Li²⁺ in a spherical cavity with a harmonic potential and a Robin wall: local-energy bounds

In atomic units, H = −½∇² − 3/r + 512r² acts in the 3D continuum region r < 0.25, with ∂ψ/∂r = −2ψ at r = 0.25. Bound E, the lowest level with ℓ = 0, from both sides. Levels are counted within that sector.

Bounds are rounded outwards (lower ones down, upper ones up). Gaps come from the printed numbers.

Put r = 0.25x and write the radial function as f(x). On 0 < x < 1,
  Hf = [−8x f″ − 16f′ − (12 − 32x³)f]/x.
The boundary condition is f′(1) = −½f(1). If f > 0 inside, E lies between the extremes of the local energy e = Hf/f (Barta). For e to stay finite, f needs f′(0) = −(3/4)f(0) (the cusp).

Degree 2 allows:
  f = 4 − 3x + x²,
  f′ = −3 + 2x,
  f″ = 2,
  x·Hf = −12x − 12x² + 128x³ − 96x⁴ + 32x⁵,
  e = (−12 − 12x + 128x² − 96x³ + 32x⁴)/(4 − 3x + x²).
Expand both polynomials in x^j(1 − x)^(4 − j):
j | numerator | denominator | ratio
0 | −12 | 4 | −3.0
1 | −60 | 13 | −4.6
2 | 20 | 16 | 1.3
3 | 76 | 9 | 8.4
4 | 40 | 2 | 20.0
The denominators are positive, so f has no other zero and e is a weighted mean of the ratios. Rows 1 and 4, rounded outwards, prove −4.7 ≤ E ≤ 20.0.

Degree 3 does better:
  f = 28 − 21x + 5x³,
  f′ = −21 + 15x²,
  f″ = 30x,
  x·Hf = 252x − 480x² + 836x³ − 672x⁴ + 160x⁶,
  e = (252 − 480x + 836x² − 672x³ + 160x⁵)/(28 − 21x + 5x³).
Expand both polynomials in x^j(1 − x)^(5 − j):
j | numerator | denominator | ratio
0 | 252 | 28 | 9.00
1 | 780 | 119 | 6.55
2 | 1436 | 196 | 7.33
3 | 1476 | 159 | 9.28
4 | 504 | 66 | 7.64
5 | 96 | 12 | 8.00
Rows 1 and 3, rounded outwards, prove 6.55 ≤ E ≤ 9.29. Subdivision sharpens that to 7.57 ≤ E ≤ 9.00, with e least near x = 0.31.

The next level in the sector is Δ ≈ 139 higher. Polynomials fitted to flatten e about a numerical solution's energy, checked exactly, give:
degree | lower | upper | gap/Δ | seconds
4 | 7.4 | 8.6 | 0.0086 | 0.007
6 | 7.936 | 7.970 | 2.4e-4 | 0.01
8 | 7.95272 | 7.95318 | 3.3e-6 | 0.01
10 | 7.9529413 | 7.9529478 | 4.7e-8 | 0.02

At E ≈ 7.953 the eigenfunction's series begins 1 − 0.75x + 0.0218x² + 0.0594x³, and f/28 begins 1 − 0.75x + 0.179x³. The printed f of degree 3 has ⟨r⟩ ≈ 0.1686, against 0.1684 for the eigenfunction (both uncertified). Its bounds are 0.010 Δ apart, while its mean energy is only 9.0e-7 Δ above E (from unrounded values).

Local-energy bounds on the lowest level at four values of ℓ:
ℓ | lower | upper
0 | 7.95 | 7.96
1 | 52.36 | 52.37
2 | 112.39 | 112.40
3 | 189.99 | 190.00
So E lies below every level of ℓ = 1, 2 and 3.